Smearing bounds for an electron gas in three bands

Point charges Z fill space on a rigid background of charge density −3/(4πr_s³), with Coulomb forces, in Hartree units. We bound the ground-state energy per particle, ε, at r_s = 0.3, 1, 10 and 60.

Species | Fixed share | Z | Principal masses | Statistics
A | 0.1 | 1 | 1, 1, 20 | Fermi, twelve flavours
B | 0.4 | 1 | 3 | Fermi, two flavours
C | 0.5 | 1 | 4, 4, 8 | Fermi, six flavours

Bounds are rounded outwards (lower ones down, upper ones up) unless marked ≈, and each species' trial energy is rounded up. Gaps come from the printed numbers.

Following Lieb and Narnhofer, smear each charge over a radius R, with a share Q(y) of it within yR. By Newton's theorem that lowers the repulsion, and with the self-energies Z²α/R added the electrostatic energy is positive. Here α = (1 + ∫₀¹Q²/y² dy)/2. The background costs ZβR²/(2r_s³) more, with β = ∫₀¹y² dQ. The best R = r_s∛(Zα/β) bounds the potential energy by −cZ^(5/3)/r_s, where c = (3/2)∛(α²β).

(a) The density ∝ y(1 + 2y²)(1 − y⁴) has Q = (30/31)y⁴ + (40/31)y⁶ − (15/31)y⁸ − (24/31)y¹⁰, so Q²/y² = (900/961)y⁶ + (2400/961)y⁸ + (700/961)y¹⁰ − (2640/961)y¹² − (1695/961)y¹⁴ + (720/961)y¹⁶ + (576/961)y¹⁸. Then 2α = 1 + 900/6727 + 800/2883 + 700/10571 − 2640/12493 − 113/961 + 720/16337 + 576/18259 = 1141135808/932140209, and β = 20/31 + 30/31 − 12/31 − 20/31 = 18/31. So ∛(α/β) = 1.018 and c ≤ 0.9022.

(b) The density ∝ (1 + 5y³)(1 − y)/y² has Q = (4/3)y − (2/3)y² + (5/3)y⁴ − (4/3)y⁵, so Q²/y² = 16/9 − (16/9)y + (4/9)y² + (40/9)y³ − (52/9)y⁴ + (16/9)y⁵ + (25/9)y⁶ − (40/9)y⁷ + (16/9)y⁸. Then 2α = 1 + 16/9 − 8/9 + 4/27 + 10/9 − 52/45 + 8/27 + 25/63 − 5/9 + 16/81 = 6599/2835, and β = 4/9 − 1/3 + 10/9 − 20/21 = 17/63. So ∛(α/β) = 1.628 and c ≤ 1.0725.

(c) The density ∝ (1 + y³)(1 − y²) has Q = (40/21)y³ − (8/7)y⁵ + (20/21)y⁶ − (5/7)y⁸, so Q²/y² = (1600/441)y⁴ − (640/147)y⁶ + (1600/441)y⁷ + (64/49)y⁸ − (240/49)y⁹ + (400/441)y¹⁰ + (80/49)y¹¹ − (200/147)y¹² + (25/49)y¹⁴. Then 2α = 1 + 320/441 − 640/1029 + 200/441 + 64/441 − 24/49 + 400/4851 + 20/147 − 200/1911 + 5/147 = 600524/441441, and β = 8/7 − 40/49 + 5/7 − 4/7 = 23/49. So ∛(α/β) = 1.132 and c ≤ 0.9017.

The uniform ball has α = β = 3/5 and c = 9/10, the best of these. Ideal Fermi seas, with the masses' geometric mean, bound the kinetic energy by (0.1 × 0.026560 + 0.4 × 0.19995 + 0.5 × 0.066401)/r_s² ≈ 0.11584/r_s². From above, fermions take the best of a Fermi sea, a polarized one and a polarized determinant of Gaussians on a bcc lattice. The species are either mixed but independent, or apart in neutral domains, and the table has each one's energy per particle.

r_s | 0.3 | 1 | 10 | 60
ε ≥, (a) | −1.721 | −0.7864 | −0.08907 | −0.01501
ε ≥, (b) | −2.288 | −0.9567 | −0.10610 | −0.01785
ε ≥, (c) | −1.719 | −0.7859 | −0.08902 | −0.01500
ε ≥, uniform balls | −1.713 | −0.7842 | −0.08885 | −0.01497
A mixed | −0.031 (sea) | −0.0852 (polarized) | −0.02920 (crystal) | −0.00608 (crystal)
B mixed | 1.097 (sea) | −0.1376 (sea) | −0.04869 (crystal) | −0.00982 (crystal)
C mixed | −0.093 (sea) | −0.2341 (polarized) | −0.05579 (crystal) | −0.01080 (crystal)
ε ≤, mixed | 0.390 | −0.1806 | −0.05029 | −0.00993
A apart | 0.666 (sea) | −0.0879 (sea) | −0.05059 (crystal) | −0.01226 (crystal)
B apart | 2.566 (sea) | −0.0898 (sea) | −0.06223 (crystal) | −0.01306 (crystal)
C apart | 0.124 (sea) | −0.2231 (polarized) | −0.06791 (crystal) | −0.01345 (crystal)
ε ≤, apart | 1.155 | −0.1562 | −0.06390 | −0.01317
best gap/(0.9/r_s) | 70% | 67% | 28% | 12%